Is there a gap in a four-state chain with the moves 03 ↔ 30 and 10 ↔ 23?

Each site of an infinite chain has the states |0⟩, |1⟩, |2⟩, |3⟩, and H = Σhᵢ, where hᵢ acts on 2 consecutive sites as P₁ + 2P₂ + (1/2)P₃, with orthogonal projectors on
P₁: |03⟩ + 2|30⟩
P₂: 2|10⟩ − |23⟩
P₃: the span of |12⟩, |13⟩, |33⟩
Bound Δ, the infimum of the positive spectrum over all finite defects and domain walls between zero-energy states.

All bounds are rounded outwards (lower ones down, upper ones up). The percentage width comes from the printed bounds, as does the percentage after “at least”, which is rounded down.

The moves conserve the counts N(1) + N(2) and N(1) + N(3). Up to period 3, the repeating patterns on which no term acts are 0, 1, 2, 02, 002 and 022.

Upper bounds. H maps a finite defect in such patterns only to other shapes and positions of it, and any positive level among these is at least Δ (z is the Bloch phase per step, tried at ±1). A search of hundreds of defects for low levels gave these examples:
- …111 222… cannot move. On it H = 1/2.
- …111 0 111… and …111 23 111… form a closed class, which stays in place. On it 10H = [[16,−8], [−8,9]]. Here the lowest level is (25 − √305)/20 ≤ 0.3768.
- …000 3 000… only hops, in steps of 1. On it 5H = 5 + 2z + 2z⁻¹. At z = −1 this is 1/5.

On 3 sites, h₁+h₂ splits the strings on which it acts into connected classes:
003 030 300: [[1,2,0], [2,5,2], [0,2,4]]/5, eigenvalues 0, 3/5, 7/5
010 023 (and 4 more with this spectrum): [[8,−4], [−4,2]]/5, eigenvalues 0, 2
012 (and 14 more with this spectrum): 1/2
031 301 (and 1 more with this spectrum): [[1,2], [2,4]]/5, eigenvalues 0, 1
033 303 330: [[7,4,0], [4,10,4], [0,4,13]]/10, characteristic polynomial (x − 1)(100x² − 200x + 59), eigenvalues (10 − √41)/10, 1, (10 + √41)/10
100 203 230: [[8,0,−4], [0,1,2], [−4,2,6]]/5, characteristic polynomial x(25x² − 75x + 42), eigenvalues 0, (15 − √57)/10, (15 + √57)/10
103 130 233: [[18,4,−8], [4,13,0], [−8,0,9]]/10, characteristic polynomial 100x³ − 400x² + 433x − 113, eigenvalues 0.384, 1.24, 2.38
110 123: [[16,−8], [−8,9]]/10, characteristic polynomial 10x² − 25x + 8, eigenvalues (25 − √305)/20, (25 + √305)/20
133 (and 1 more with this spectrum): 1

A short certificate, checked exactly, is M = {h₁,h₂} + ΣᵢΣ_P aᵢ(P) g(P) Pᵢ ≥ 0, where h = Σg(P) P:
projector | g | a₁, a₂ | g − Σa
P₁ | 1 | 0.45, 0.45 | 0.1
P₂ | 2 | 0.94, 0.96 | 0.1
P₃ | 1/2 | 0.21, 0.19 | 0.1
The anticommutators have total weight 1 at distance 1, as in H², and farther terms commute and have products ≥ 0. So the translates of M add up to at most H² − 0.1H, and Δ ≥ 0.1. On each class of connected states on which a term acts, M is
003 030 300: [[9,26,16], [26,77,50], [16,50,36]]/100, eigenvalues 0, 3/100, 119/100
010 023 (and 2 more with this spectrum): [[192,−96], [−96,48]]/125, eigenvalues 0, 48/25
012 (and 7 more with this spectrum): 19/200
031 301 (and 1 more with this spectrum): [[9,18], [18,36]]/100, eigenvalues 0, 9/20
033 303 330: [[77,92,32], [92,154,140], [32,140,253]]/200, eigenvalues 0.00196, 0.549, 1.87
100 203 230: [[752,−160,−696], [−160,45,170], [−696,170,688]]/500, characteristic polynomial x(12500x² − 37125x + 2163), eigenvalues 0, 0.0595, 2.91
101 231 (and 1 more with this spectrum): [[188,−94], [−94,47]]/125, eigenvalues 0, 47/25
103 130 233: [[2234,1020,−1312], [1020,1265,−320], [−1312,−320,871]]/1000, eigenvalues 0.00183, 0.854, 3.51
110 123: [[1536,−1168], [−1168,889]]/1000, characteristic polynomial 25000x² − 60625x + 32, eigenvalues 0.000528, 2.42
120 (and 6 more with this spectrum): 21/200
133 (and 1 more with this spectrum): 7/10

Lower bounds. Let εₘ be the least nonzero level of m consecutive terms with open ends. Terms more than 1 apart commute, so their products are ≥ 0, and ‖h‖ ≤ 2. Squaring the block and adding its translates, as Knabe did, then gives Δ ≥ (mεₘ − 2)/(m − 1), which no length below makes positive. More flexibly, a semidefinite program makes Σᵢⱼhᵢhⱼ/(m − |i − j|) − γΣhᵢ/m + Y⊗1 − 1⊗Y ≥ 0 on the block, where Y acts on the excited states of m − 1 terms, within each class of strings that they connect. Over all translates Y cancels and only distant products are missing, so H² ≥ γH and Δ ≥ γ.
m | largest matrix | εₘ ≥ | in the class of | unknowns in Y | γ | seconds
2 | 3 | 0.3596 | 033 | 5 | 0.199999 | 0.08
3 | 6 | 0.3014 | 0033 | – | not run | 0.03
4 | 10 | 0.2711 | 00033 | – | not run | 0.1
5 | 20 | 0.2532 | 000033 | – | not run | 0.3

What mattered at m = 2. Each version of that inequality is limited by a worst block state (uncertified), whose products at distance 0, 1, … add up to about the best γ, in units of its energy. With Y = 0 it has 82, 18% of its energy on successive terms, whereas Y forces equal shares.
version | % of its energy in the leading parts of h | products by distance | γ
Y = 0 | P₃: 82, P₂: 18 | 0.7681, −0.6854 | 0.0827
full | P₁: 100 | 1.000, −0.800 | 0.199999

So 0.199999 ≤ Δ ≤ 1/5, a width of under 0.001% of the upper bound. The level ε₅ exceeds Δ by at least 26%.